Bounds on the spin states of a ligand-centred triangle of ions of spin 1, 1/2 and 1/2, with a hole

The cluster has six orbitals and seven electrons, with model parameters in eV:
- ion A: orbitals d₁ and d₂ at ε = −1.4; U = 4, J = 0.8
- ions B and C: orbital d₁ at ε = 1; U = 4
- ligand L: orbitals x and y at ε = 0; no interaction
Each atom has Σ εᵢnᵢ + U Σ nᵢ↑nᵢ↓, plus Kanamori's (U − 5J/2)nᵢnⱼ − 2J Sᵢ·Sⱼ + J(c†ᵢ↑c†ᵢ↓cⱼ↓cⱼ↑ + h.c.) for each pair of its orbitals. The hopping −t Σσ (c†ᵢσ cⱼσ + h.c.) has t = 1 for A(d₁)–L(x); t = −0.5 for B(d₁)–L(x) and C(d₁)–L(x); t = 0.87 for B(d₁)–L(y); t = −0.87 for C(d₁)–L(y).

E(S) is this finite model's lowest energy with total spin S, measured from −0.2 eV, the rounded minimum without hopping. Which spin is lowest, and how much of the Hilbert space does a proof need?

Bounds are rounded outwards (lower ones down, upper ones up, after a tiny safety margin that can shift even round values). Unless stated otherwise, differences and percentages come from the printed numbers.

Write n(s) for an atom with n electrons and spin s. The atomic multiplets used below are
- A: 1(1/2) at −1.4; 2(1) at −1.2; 2(0) at 0.4; 3(1/2) at 3.8
- B and C: 0(0) at 0; 1(1/2) at 1; 2(0) at 6
- L: 0 for any filling

Sort the states of spin S into classes by the multiplet on each atom, merging classes that differ by a symmetry of the bond pattern. If a state's parts have lengths xₖ, then ⟨H⟩ ≥ Σ fₖxₖ² − 2Σ τₖₗxₖxₗ, where fₖ is class k's atomic energy and τₖₗ, for l < k, is the norm of the hopping between two classes. So this comparison matrix's lowest eigenvalue bounds E(S) from below. H also conserves the parity of the electron count in each of {A(d₁), B(d₁), C(d₁), L(x), L(y)} and A(d₂), so each parity sector can have its own matrix, and E(S) is at least the least of their bounds. Numerically a lowest state lies in (even, odd) for S = 1/2 and 3/2. There the matrix has 25 classes for S = 1/2 and 16 classes for S = 3/2, of which the table lists the main ones.

class | A B C L | f | τ to earlier rows, S = 1/2 | τ to earlier rows, S = 3/2 | x² at the bound, S = 1/2 | true weight
1 | 2(1) 1(1/2) 0(0) 4(0) | 0 | – | – | 0.303 | 0.493
2 | 1(1/2) 1(1/2) 1(1/2) 4(0) | 0.8 | – | – | 0.109 | 0.039
3 | 2(1) 1(1/2) 1(1/2) 3(1/2) | 1 | 1.59 to 1, 1.22 to 2 | 1.59 to 1, 1.22 to 2 | 0.375 | 0.367
4 | 2(0) 1(1/2) 0(0) 4(0) | 1.6 | – | no such state | 0.013 | 0.0003
5 | 2(0) 1(1/2) 1(1/2) 3(1/2) | 2.6 | 0.707 to 2, 1.59 to 4 | 0.707 to 2 | 0.024 | 0.003
6 | 3(1/2) 0(0) 0(0) 4(0) | 4 | – | no such state | 0.003 | 0.0009
7 | 2(1) 2(0) 0(0) 3(1/2) | 5 | 1.00 to 1 | 1.00 to 1 | 0.020 | 0.020
8 | 3(1/2) 1(1/2) 0(0) 3(1/2) | 5 | 1.00 to 1, 1.00 to 4, 2.01 to 6 | 1.00 to 1 | 0.031 | 0.021
9 | 1(1/2) 2(0) 1(1/2) 3(1/2) | 5.8 | 1.42 to 2 | 1.42 to 2 | 0.016 | 0.004
10 | 2(1) 2(0) 1(1/2) 2(0) | 6 | 1.65 to 3, 1.00 to 7, 1.00 to 9 | 1.65 to 3, 1.00 to 7, 1.00 to 9 | 0.028 | 0.021
11 | 2(1) 2(0) 1(1/2) 2(1) | 6 | 1.23 to 3, 1.23 to 7, 1.22 to 9 | 1.23 to 3, 1.23 to 7, 1.00 to 9 | 0.021 | 0.011
12 | 3(1/2) 1(1/2) 1(1/2) 2(0) | 6 | 1.22 to 3, 0.707 to 5, 1.23 to 8 | 1.22 to 3, 0.707 to 5, 1.23 to 8 | 0.019 | 0.006
13 | 3(1/2) 1(1/2) 1(1/2) 2(1) | 6 | 1.00 to 3, 0.866 to 5, 1.74 to 8 | 1.00 to 3, 0.866 to 5, 1.42 to 8 | 0.020 | 0.010
14 | 3(1/2) 2(0) 1(1/2) 1(1/2) | 11 | 1.00 to 10, 1.22 to 11, 1.23 to 12, 1.74 to 13 | 1.00 to 10, 1.00 to 11, 1.23 to 12, 1.42 to 13 | 0.005 | 0.001
the rest | … | … | … | … | 0.013 | 0.003

With their entries unrounded, the whole matrices' lowest eigenvalues are at least −2.341 and −2.210. Next, keep all states below a cut in f. Alone they give an upper bound. Keeping their coupling to the rest, whose own block is replaced by floors from its comparison matrix, gives a lower bound. For S = 1/2 the cuts keep 6, 24, 72, 138 and 202 of 210 states. The last row is a verified diagonalization, and the others took 0.5 s in all.

method | E(1/2) | E(3/2)
classes by charge alone | ≥ −2.277 | ≥ −2.124
classes by multiplet | ≥ −2.438 | ≥ −2.251
classes by multiplet and parity | ≥ −2.341 | ≥ −2.210
cut at 1 eV | [−2.341, 0.001] | [−2.210, 0.001]
cut at 3 eV | [−2.266, −1.206] | [−1.797, −1.164]
cut at 6 eV | [−1.828, −1.416] | [−1.691, −1.375]
cut at 10 eV | [−1.747, −1.707] | [−1.645, −1.626]
cut at 16 eV | [−1.742, −1.741] | [−1.645, −1.644]
all states | [−1.7418, −1.7417] | [−1.6443, −1.6442]

For S = 1/2 the multiplet bound in the sector shown misses the last row's upper end by 0.5993 eV, or 34% of |E(1/2)|, which measures the gain from hopping. Making the true state's couplings between classes all negative accounts for <0.1% of the unrounded slack; that part is interference around loops of classes. Finer classes needn't help: for S = 1/2 and 3/2, splitting the charge classes by multiplet lowers the bound. The ground state is a doublet, as the same diagonalization puts the spins not shown at or above 0.71 eV, and the quartet is 97.4 to 97.6 meV higher. Given its upper bound, the rows down to the cut at 6 eV already exclude the other spin shown.

With every hopping scaled, the bound by multiplet and parity and a numerical eigenvector give these brackets.

factor | E(1/2) | E(3/2) | width/|E(1/2)|
0.25 | [−0.184, −0.167] | [−0.183, −0.165] | 10%
0.5 | [−0.695, −0.570] | [−0.684, −0.555] | 22%
1.5 | [−4.549, −3.245] | [−4.112, −2.965] | 40%
2 | [−7.097, −5.008] | [−6.229, −4.433] | 42%